The head of the 3 ← 0 band of ⁶⁶Zn¹⁹F

For the ²Σ⁺ state of ⁶⁶Zn¹⁹F, with electron spin ignored, let ρ = r/(1.779 Å) > 0 be the scaled bond length and z = 1 − 1/ρ. At rotational quantum number J, in cm⁻¹,

H_J = 0.3612(−d²/dρ² + J(J + 1)/ρ²) + V, V = 263200z² − 317000z³ + 8000z⁴ − 1011000z⁵ + 6800000z⁶.

The constant B = 0.3612 belongs to the reduced mass 14.748 u. V was fitted to CCSD(T)/def2-TZVPP energies from 1.59 to 2.18 Å (rms error 3 cm⁻¹ about its unrounded minimum) and made to keep a single well outside that range; the rounded numbers define H_J.

Its eigenvalues are E(v, J), v = 0, 1, …. The R branch has lines R(J) = E(3, J + 1) − E(0, J). Find a J at which they stop rising and turn back, and prove it. All claims are about this model, not about experiment.

Bounds, including derived ones, are rounded outwards (lower ones down, upper ones up). Widths come from the rounded bounds, not all of which are printed.

An uncertified grid solution has rotational constants B₀ = 0.359793 and B₃ = 0.351301. With m = J + 1 the lines are then near 1810.20 + 0.711094m − 0.008492m², highest at J ≈ 40.9. The centrifugal term −4Dm³, with D = 0.3612²/263200 = 4.96×10⁻⁷, moves this to 40.3, and the grid's own lines peak at J = 40. A proof needs opposite signs for

R(40) − R(39) = E(3, 41) − E(3, 40) − E(0, 40) + E(0, 39),
R(41) − R(40) = E(3, 42) − E(3, 41) − E(0, 41) + E(0, 40).

Upper bounds alone decide neither. Sharp lower bounds up to v = 3 need a rough one on v = 4. Sturm's theorem gives V ≥ 197000(z − 0.002)² − 4 on z < 1. This Kratzer potential has the exact levels 197000·0.998²·(1 − g/n²) − 4, with g = 197000/0.3612 = 545404.208 and n = v + ½ + √(g + (J + ½)²). Hence E(4, 39) ≥ 2915 (n = 744.070455), E(4, 40) ≥ 2943.1 (n = 744.124539), E(4, 41) ≥ 2971.9 (n = 744.179970) and E(4, 42) ≥ 3001.4 (n = 744.236749).

At J = 41, the 4 functions ρ^(842.6 + k) exp(−833ρ), k = 0, 1, 2, 3, have Ritz values θ = 925.700, 1531.104, 2130.064, 2722.675, rounded up. The residuals (H − θᵢ)φᵢ of the Ritz vectors have the Gram matrix

G ≈ [22.6480, −104.908, 11.0184, 0.664892; −104.908, 498.054, −168.748, 98.7214; 11.0184, −168.748, 1314.82, −457.894; 0.664892, 98.7214, −457.894, 2558.63].

The distances to 2971.9 are d = 2046.20, 1440.80, 841.836, 249.225. Lehmann's lower bounds are the eigenvalues of the matrix form of Temple's formula,

θᵢδᵢⱼ − Gᵢⱼ/√(dᵢdⱼ) ≈ [925.688, 0.061, −0.008, −0.001; 0.061, 1530.758, 0.153, −0.165; −0.008, 0.153, 2128.502, 1.000; −0.001, −0.165, 1.000, 2712.409],

namely E(0, 41) ≥ 925.688, E(1, 41) ≥ 1530.757, E(2, 41) ≥ 2128.500 and E(3, 41) ≥ 2712.410.

The table's first two rows take their upper bounds from ρ^842.6 to ρ^845.6, times exp(−833ρ), and each later row adds one power at either end. Widths of enclosures are relative to 2B = 0.7224, the spacing of lines near the band's origin. Bounds that are not printed are kept to 7 decimals. Lehmann's times leave out optimizing the Kratzer potential and the exponents.

lower bounds | width of E(0, 41) | width of E(3, 41) | R(40) − R(39) | R(41) − R(40) | time
Kratzer | 6630% | 37500% | [−319, 320] | [−319, 319] | 200 ms
Lehmann, 4 functions | 1.7% | 1420% | [−11, 11] | [−11, 11] | 20 ms
Lehmann, 6 functions | 0.0031% | 1380% | [−10, 11] | [−10, 10] | 30 ms
Lehmann, 8 functions | 5.5×10⁻⁵% | 3.7% | [−0.013, 0.041] | [−0.031, 0.024] | 30 ms
Lehmann, 10 functions | 1.4×10⁻⁵% | 0.029% | [0.01369, 0.01408] | [−0.00380, −0.00333] | 40 ms
Lehmann, 12 functions | 1.4×10⁻⁵% | 0.0051% | [0.013860, 0.013934] | [−0.003583, −0.003508] | 50 ms
Lehmann, 14 functions | 1.4×10⁻⁵% | 2.8×10⁻⁵% | [0.0138966, 0.0138972] | [−0.0035453, −0.0035447] | 60 ms

Both signs are first decided with 10 functions. The last row gives

J | E(0, J) | E(3, J + 1) | R(J)
39 | [867.6670267, 867.6670268] | [2692.6026403, 2692.6026405] | [1824.9356135, 1824.9356138]
40 | [896.3235618, 896.3235619] | [2721.2730723, 2721.2730725] | [1824.9495104, 1824.9495107]
41 | [925.6899153, 925.6899154] | [2750.6358808, 2750.6358810] | [1824.9459654, 1824.9459657]

So the R branch of ⁶⁶Zn¹⁹F turns back at J = 40, about 14.7 cm⁻¹ above the band's origin. The rigid estimate 40.9 is 1 line too late, and the corrected one, 40.3, names the right line.

Gaps and ratios use the printed bounds unless stated. Intermediate decimals and uncertified values are each rounded from full precision.